The anatomy of a DQG certificate for singlet AlH₂⁻, (6e, 6o)

The model geometry, chosen for the singlet, is C2v, with these bond lengths in Å: each Al–H 1.71. Angle: H1–Al–H2 92°. H is the Coulomb Hamiltonian of 6 electrons in the 6 natural orbitals of a ¹A₁ CASSCF/cc-pVDZ solution, with 5 inner orbitals (3 a₁, 1 b₁, 1 b₂) kept full. This finite model is defined by its integrals in double precision, and its lower bounds say nothing about the continuum.

Orbitals (C2v labels; main atomic weights):
1 (a₁): σ(Al–H); H 1s 57%, Al 3s 27%
2 (b₂): σ(Al–H); H 1s 65%, Al 3p 34%
3 (a₁): on Al; Al 3s 51%, Al 3p 44%
4 (b₁): Al 3pπ
5 (b₂): σ*(Al–H); Al 3p 58%, H 1s 33%
6 (a₁): σ*(Al–H); H 1s 39%, Al 3p 33%

The determinant Φ with occupations |222000⟩ lies at −243.0179 hartree. E is H's lowest singlet eigenvalue, in millihartree (mEh) from there, and −E will be called the correlation energy. Which spin and symmetry blocks of the D, Q and G conditions carry the lower bound, and which squares hold its slack?

Energy bounds are rounded outwards (lower ones down, upper ones up). The gaps and percentages that follow come from the printed numbers, except the channels' shares in Φ and Ψ, which are rounded to add up to 100%.

⟨H⟩ is linear in the one- and two-electron density matrices (the moments), so its minimum under conditions that every state obeys is a lower bound, here certified in interval arithmetic. The minimizing moments are called the optimum. With annihilators a, occupations n = a†a and their total N, ⟨B†B⟩ ≥ 0 for any linear combination B of monomials aa (D), a†a† (Q) or a†a (G). For aaa (T1) or a†aa (T2), the three-electron terms cancel in ⟨B†B + BB†⟩ ≥ 0. T2′ is ⟨B†B + CC†⟩ ≥ 0, where C is of type a†aa and B adds single annihilators to it. The moments are spin-invariant, and obey the sum rules ⟨X(N − 6)⟩ = ⟨XS_z⟩ = 0 for X = 1 or a†a. So the 6 electrons form 6 singlet and 9 triplet pairs, as do the 6 holes. The singlet operators are P(p,q) = (a_p↑a_q↓ + a_q↑a_p↓)/√2, P(p,p) = a_p↑a_p↓ and C(p,q) = (a†_p↑a_q↑ + a†_p↓a_q↓)/√2, and the triplets are represented by R(p,q) = a_p↑a_q↑ and M(p,q) = a†_p↑a_q↓. Each condition thus splits into a singlet and a triplet channel, which are matrices with a row for each operator.

Full CI (56 ¹A₁ functions) gives a state Ψ with the leading weights |222000⟩ 0.928, |220200⟩ 0.048, |112011⟩ 0.0088, |202020⟩ 0.0040, |202002⟩ 0.0033, |022002⟩ 0.0023 and occupations 1.982, 1.973, 1.898, 0.099, 0.024, 0.024. Ψ proves E ≤ −45.5280 and is numerically exact, so a lower bound's gap to that is its own slack. DQG gives E ≥ −47.65 in 0.07 s, a gap of 2.122 mEh, or 4.7% of the correlation energy.

The multipliers found write H − L = Σ w B†B, with L the bound and w ≥ 0 in mEh, up to the sum rules and the spin average. So in Φ the squares add up to −L = 47.65 mEh. These are the largest, with the leading terms of each normalized B (all such details are uncertified).
block | terms of B that annihilate Φ | its other terms | w | ⟨B†B⟩ in Φ | product
Q singlet A₁ | 0.87 P†(3,3) − 0.37 P†(1,3) + 0.16 P†(2,5) + … | 0.21 P†(4,4) + 0.05 P†(5,5) | 357 | 0.046 | 16.4
D singlet A₁ | 0.72 P(6,6) + 0.66 P(5,5) − 0.14 P(2,5) + … | 0.09 P(2,2) + 0.07 P(1,1) + 0.04 P(3,3) + … | 458 | 0.015 | 6.87
D singlet B₂ | 0.97 P(5,6) − 0.16 P(2,6) + … | −0.09 P(1,2) − 0.04 P(2,3) | 441 | 0.0098 | 4.32
G triplet A₁ | 0.53 M(1,6) − 0.50 M(2,5) + 0.48 M(3,3) + … | 0.07 M(5,2) − 0.06 M(6,1) − 0.02 M(6,3) | 440 | 0.0087 | 3.83
That is 66% of the sum.

In Ψ they add up to the gap, and the bound would be exact if every B annihilated Ψ. These are the largest there.
block | terms of B that annihilate Φ | its other terms | w | ⟨B†B⟩ in Ψ | product
Q singlet A₁ | 0.87 P†(3,3) − 0.37 P†(1,3) + 0.16 P†(2,5) + … | 0.21 P†(4,4) + 0.05 P†(5,5) | 357 | 0.00084 | 0.300
G singlet A₁ | 0.47 C(2,5) + 0.44 C(4,4) − 0.30 C(6,6) + … | 0.43 C(3,3) − 0.25 C(2,2) − 0.19 C(1,1) + … | 354 | 0.00067 | 0.237
G singlet B₂ | 0.55 C(1,2) − 0.46 C(6,5) − 0.44 C(5,6) + … | 0.03 C(6,2) − 0.03 C(5,3) − 0.02 C(5,1) | 613 | 0.00030 | 0.184
G triplet B₂ | 0.59 M(5,6) + 0.52 M(6,5) + 0.43 M(2,6) + … | −0.04 M(6,2) + 0.03 M(5,1) + … | 537 | 0.00032 | 0.172
That is 42% of the sum.

Each channel's share of those two sums, over all its squares before rounding, and the bound without it:
channel | rows | in Φ | in Ψ | E ≥ without it | factor on the gap
D singlet | 21 | 26% | 12% | −49.20 | ×1.73
D triplet | 15 | < 1% | < 1% | −47.65 | ×1.00
Q singlet | 21 | 43% | 22% | −50.34 | ×2.27
Q triplet | 15 | < 1% | < 1% | −47.65 | ×1.00
G singlet | 36 | 12% | 38% | −52.80 | ×3.43
G triplet | 36 | 19% | 28% | −52.20 | ×3.14

Without the G singlet, the optimum violates G, for example on orbitals 2 [σ(Al–H)], 3 [on Al] and 5, 6 [σ*(Al–H)]. Take B₁ = a†₆↓a₂↓, B₂ = a†₅↑a₃↑ and B₃ = a†₂↑a₆↑.
rounded mean of | Ψ | optimum
B₁†B₁ = n₂↓(1−n₆↓) = n₂↓ − n₂↓n₆↓ | 0.981 | 0.980
B₂†B₂ = n₃↑(1−n₅↑) = n₃↑ − n₃↑n₅↑ | 0.939 | 0.944
B₃†B₃ = (1−n₂↑)n₆↑ = n₆↑ − n₂↑n₆↑ | 0.007 | 0.012
B₁†B₂ = a†₂↓a₆↓a†₅↑a₃↑ = −a†₂↓a†₅↑a₆↓a₃↑ | 0.000 | 0.000
B₁†B₃ = a†₂↓a₆↓a†₂↑a₆↑ = a†₂↑a†₂↓a₆↓a₆↑ | −0.059 | −0.086
B₂†B₃ = a†₃↑a₅↑a†₂↑a₆↑ = −a†₂↑a†₃↑a₆↑a₅↑ | 0.004 | 0.112
For B = B₁ − B₂ + 8B₃, the last column gives ⟨B†B⟩ = 0.980 + 0.944 + 64×0.012 − 2×0.000 − 16×0.086 − 16×0.112 = −0.476, against 1.360 in Ψ.

Without the G triplet, the optimum violates G, for example on orbitals 5, 6 [σ*(Al–H)]. Take B₁ = a†₆↑a₅↓ and B₂ = a†₅↑a₆↓.
rounded mean of | Ψ | optimum
B₁†B₁ = n₅↓(1−n₆↑) = n₅↓ − n₅↓n₆↑ | 0.007 | 0.002
B₂†B₂ = (1−n₅↑)n₆↓ = n₆↓ − n₅↑n₆↓ | 0.006 | 0.000
B₁†B₂ = a†₅↓a₆↑a†₅↑a₆↓ = −a†₅↑a†₅↓a₆↓a₆↑ | −0.006 | −0.007
In the last column B₂ has a mean square of about zero, which by Cauchy–Schwarz leaves no room for such a cross term. For B = B₁ + B₂, ⟨B†B⟩ = 0.002 + 0.000 − 2×0.007 = −0.012, against 0.001 in Ψ.

Without the Q singlet, the optimum violates Q, for example on orbitals 1 [σ(Al–H)], 3 [on Al] and 4 [Al 3pπ]. Take B₁ = a†₄↑a†₄↓, B₂ = a†₃↑a†₃↓ and B₃ = a†₁↑a†₁↓.
rounded mean of | Ψ | optimum
B₁†B₁ = (1−n₄↑)(1−n₄↓) = 1 − n₄↑ − n₄↓ + n₄↑n₄↓ | 0.951 | 0.946
B₂†B₂ = (1−n₃↑)(1−n₃↓) = 1 − n₃↑ − n₃↓ + n₃↑n₃↓ | 0.050 | 0.051
B₃†B₃ = (1−n₁↑)(1−n₁↓) = 1 − n₁↑ − n₁↓ + n₁↑n₁↓ | 0.004 | 0.007
B₁†B₂ = a₄↓a₄↑a†₃↑a†₃↓ = a†₃↑a†₃↓a₄↓a₄↑ | −0.215 | −0.220
B₁†B₃ = a₄↓a₄↑a†₁↑a†₁↓ = a†₁↑a†₁↓a₄↓a₄↑ | −0.006 | −0.041
B₂†B₃ = a₃↓a₃↑a†₁↑a†₁↓ = a†₁↑a†₁↓a₃↓a₃↑ | 0.003 | −0.001
For B = B₁ + 4B₂ + 3B₃, the last column gives ⟨B†B⟩ = 0.946 + 16×0.051 + 9×0.007 − 8×0.220 − 6×0.041 − 24×0.001 = −0.205, against 0.103 in Ψ.

Without the D singlet, the optimum violates D, for example on orbitals 3 [on Al], 4 [Al 3pπ] and 5 [σ*(Al–H)]. Take B₁ = a₃↓a₃↑, B₂ = a₄↓a₄↑ and B₃ = a₅↓a₅↑.
rounded mean of | Ψ | optimum
B₁†B₁ = n₃↑n₃↓ | 0.948 | 0.941
B₂†B₂ = n₄↑n₄↓ | 0.049 | 0.055
B₃†B₃ = n₅↑n₅↓ | 0.007 | 0.006
B₁†B₂ = a†₃↑a†₃↓a₄↓a₄↑ | −0.215 | −0.220
B₁†B₃ = a†₃↑a†₃↓a₅↓a₅↑ | −0.025 | −0.065
B₂†B₃ = a†₄↑a†₄↓a₅↓a₅↑ | 0.006 | −0.019
For B = B₁ + 3B₂ + 3B₃, the last column gives ⟨B†B⟩ = 0.941 + 9×0.055 + 9×0.006 − 6×0.220 − 6×0.065 − 18×0.019 = −0.562, against 0.120 in Ψ.

Dropping a single symmetry block of G gives these lower bounds, and factors on the gap.
symmetry | rows | singlet | triplet
A₁ | 14 | −49.24 (×1.75) | −50.93 (×2.55)
A₂ | 4 | −47.65 (×1.00) | −47.65 (×1.00)
B₁ | 6 | −47.65 (×1.00) | −47.65 (×1.00)
B₂ | 12 | −51.02 (×2.59) | −48.78 (×1.53)

Adding three-index channels to DQG, one at a time:
added | rows | E ≥ | gap closed | seconds
T1 doublet | 70 | −45.871 | 84% | 0.09
T1 quartet | 20 | −47.313 | 16% | 0.08
T2′ doublet | 222 | −45.5354 | 99.7% | 0.3
T2′ quartet | 90 | −45.868 | 84% | 0.1
all four | 402 | −45.5352 | 99.7% | 0.3